A donor with mass ratio 0.25 in a magnetic field of 6, m = −1: a short moment bootstrap, with its complete proof

An electron moves at distance r from a charge 1 fixed at the origin, and at distance ρ from the z axis. Its mass is 0.25 along z and 1 across, so throughout, the z terms of ∇² and of products of gradients are divided by 0.25. A magnetic field of strength 6 is parallel to z. In the symmetric gauge, and with spin left out, it adds 6²/8 times the squared distance from the axis, and 6/2 times the angular momentum about it. E is the lowest level with angular momentum −1 about the z axis. In the crystal's effective atomic units
  H = −∇²/2 + V, with V = −1/r − 3 + 9ρ²/2.
A large variational calculation gives E ≈ 2.34455 (computed), and the continuum for this symmetry starts at 3. The task is to bound E from both sides without a basis set, by a proof that can be checked by hand.

The configurations are 0 ≤ ρ ≤ r. The lowest state is unique and has no nodes beyond those that its symmetry forces, so it is χ times a function of r and ρ, where χ = x − iy. As ∇²χ = 0, ∇²(χf) = χΔf, where Δf = ∇²f + 2∇χ·∇f/χ. Then
  |∇r|² = 4 − 3ρ²/r², |∇ρ|² = 1, ∇r·∇ρ = ρ/r, Δr = 4/r + 3ρ²/r³, Δρ = 3/ρ.

Let ψ be the lowest state, ⟨X⟩ the mean of X with weight |ψ|², and g = ∇ ln(ψ/χ). For any function f, ⟨f(H − E)⟩ = 0, which after integrating by parts reads
  ⟨f|g|²/2 + f(V − E) − Δf/4⟩ = 0.
For any vector field Y, integrating by parts gives
  ⟨Y·g + div Y/2⟩ = 0,
where div includes the weight |χ|², so that div(h∇v) = ∇h·∇v + hΔv. Here Y and ∇f must stay bounded near the charges, have no jumps, and grow at most like a power, so that no boundary term is left. The bootstrap keeps a few of these identities, forgets that they come from a wave function, and allows any probability distribution of the configuration and of g that satisfies them. The bound is the lowest energy of any allowed distribution. An identity that this distribution already satisfies can't improve it alone. One that it violates may not either, if other distributions tie with it. To prove a bound, add the identities with multipliers, so that f and Y become sums, and κ multiplies the virial theorem, ⟨|g|²/2 − V′/2⟩ = 0, where V′ is the derivative of V with respect to a dilation, which multiplies each term by its degree in length. Completing the square in g gives
  ⟨f(V − E) − κV′/2 − Δf/4 + div Y/2 − |Y|²/(2(f + κ))⟩ ≤ 0, provided that f ≥ 0 and f + κ ≥ 0.
So if the function in these brackets is nowhere negative with E₀ in place of E, then (E − E₀)⟨f⟩ ≥ 0, and E ≥ E₀. “Proved” means that this was verified rigorously for all configurations by Bernstein subdivision. Proved bounds are rounded outwards. Limits are for ε → 0⁺, and a vanishing probability can still add to a mean that is large there. The distributions are rounded, so they meet even the kept identities only to within about 3% of their terms.

Each round scans a list of 11 simple identities for single additions, taking each f with its matching Y. It also looks for groups, by adding all the identities up to some degree and, if they gain, dropping the least useful in turn. It sets aside additions that gain too little, are numerically doubtful, or would bring more than 6 new identities or 11 in all. Of the rest it keeps the one with the largest estimate of ln(old gap/new gap)/(n + 1), even if another has a better bound. Here n is the number of identities added, and the gap is to the computed E. Any other additions shown are picked afterwards, and only if their bounds are worse and don't nearly tie. The tests on the distributions also come afterwards, and play no part in the choice.

Start with (1) and (2):
  (1) f = 1: ⟨|g|²⟩/2 − ⟨1/r⟩ − 3 + 9⟨ρ²⟩/2 − E = 0.
  (2) Y = ∇r: ⟨∇r·g⟩ + 2⟨1/r⟩ + 3⟨ρ²/r³⟩/2 = 0.
With f = 1 and Y = 0.5∇r, E ≥ −3.5 is proved.
The allowed distribution with the lowest energy is about this one (computed), which no wave function has:
  probability 1 at r = 2, ρ = 0 (along the axis), with g = −0.5∇r
  probability 0.5ε at r = ε, ρ = 0 (at the origin, along the axis), with g = −0.5∇r

Round 1. Some of the candidate identities, tested on this distribution with E = −3.5:
  (3) The virial theorem, from ⟨[H, G]⟩ = 0 for the generator G of dilations: ⟨|g|²⟩/2 − ⟨1/r⟩/2 − 9⟨ρ²⟩/2 = 0.
    Here the left side is 0.500 − 0.500 + 0 ≈ 0.000.
  (4) Y = ρ∇ρ: ⟨ρ∇ρ·g⟩ + 2 = 0.
    Here the left side is 0 + 2.00 ≈ 2.00.
Adding identities to those kept so far would give (computed):
  (3): no gain (meaning under about 1% of what is left to gain)
  (4): E ≥ 2.1
Keep (4). The optimum is near f = 1 and Y = 0.5∇r + 2.81ρ∇ρ. To more digits, its bound is 2.12.
One more round was tried, but did not end in a better proved bound. The best bound proved along the way, by Bernstein subdivision, is E ≥ 2.12, with f = 1 and Y = 0.5∇r + 2.81ρ∇ρ.

For a short proof, settle for E₀ = 2.1. Try larger and larger scales for the multipliers, rounding them to whole numbers one at a time and optimizing the rest again. The shortest proof found has f = 100 and Y = 50∇r + 281ρ∇ρ. Then
  Δf = 0
  div Y = 200/r + 150ρ²/r³ + 1124
  |Y|² = 10000 − 7500ρ²/r² + 28100ρ²/r + 78961ρ²
  U = f(V − E₀) − Δf/4 + div Y/2 = 75ρ²/r³ + 52 + 450ρ²
No term of f is negative, so it remains to show that 2fU ≥ |Y|². Multiply by D = r³, which is positive:
  2DU = 150ρ² + 104r³ + 900r³ρ²
  D|Y|² = 10000r³ − 7500rρ² + 28100r²ρ² + 78961r³ρ²
  N = D(2fU − |Y|²) = 15000ρ² + 400r³ + 7500rρ² − 28100r²ρ² + 11039r³ρ²
N/(Df²) is lowest near r = 1.6, ρ = 0, so try simple squares, including some that are small there, along with factors that can't be negative in any configuration, and choose among them by linear programming:
  N = ρ²(11 − 7r)²(247 + 320r)/2 + 794rρ²(3 − 2r)² + 113ρ²/2 + 400r³ + 13rρ² + 33r²ρ²/2 + 23r³ρ²
In the final forms, every term is a product of squares and of factors that are nonnegative in the allowed ranges, so N ≥ 0 everywhere, and E ≥ 2.1.

For an upper bound, try ψ = χP exp(−S), with S = αr and P a polynomial. With the parameters optimized (computed), a constant polynomial gives 5.070. Add up to three more terms, one at a time, for as long as each closes at least 5% of the gap to the computed E and leaves the working short.
For the first of them, eight candidates are tried. The best, and a few of those that do clearly worse, would give:
  r²: 4.416
  r² − ρ²: 3.661
  rρ²: 4.639
  ρ⁴: 4.783
  ρ²: 4.369
Keep r² − ρ².
The other seven are tried for the next term, and are listed in the same way:
  r: 3.462
  r⁴: 3.483
  r³: 3.495
Keep r.
The other six are tried for the next term, and are listed in the same way:
  ρ⁴: 3.291
  rρ²: 3.204
  r⁴: 3.279
  r³: 3.227
Keep rρ².

Take S = 3r and P = 1 + 5(r² − ρ²) + 4r − rρ². By the variational principle E ≤ ⟨WP² + |∇P|²/2⟩/⟨P²⟩, where ⟨X⟩ is now the mean of X with weight |χ|² exp(−2S). Here
  W = V + ΔS/2 − |∇S|²/2 = 5/r + 9ρ²/(2r³) − 21 + 27ρ²/(2r²) + 9ρ²/2
  P² = 1 + 8r + 26r² − 10ρ² + 40r³ − 42rρ² + 25r⁴ − 58r²ρ² + 25ρ⁴ − 10r³ρ² + 10rρ⁴ + r²ρ⁴
  |∇P|²/2 = 32 − 24ρ²/r² + 160r − 160ρ²/r + 200r² + 12ρ⁴/r² − 224ρ² − 40rρ² + 40ρ⁴/r + 2r²ρ² − 3ρ⁶/(2r²) + 4ρ⁴
Averaged over directions with weight |χ|², ρ² → 4r²/5, ρ⁴ → 24r⁴/35 and ρ⁶ → 64r⁶/105. The radial integral has the weight r⁴, with r from 0 to ∞. Every integrand is then a polynomial times an exponential, and ∫rⁿ exp(−kr) = n!/kⁿ⁺¹.
With the exact means, ⟨P²⟩ = 631/27 and ⟨WP² + |∇P|²/2⟩ ≈ 75.587, which proves E ≤ 3.235.

Together, 2.1 ≤ E ≤ 3.235, a window of 1.135. This upper bound is not below the start of the continuum, so it does not show that the state is bound.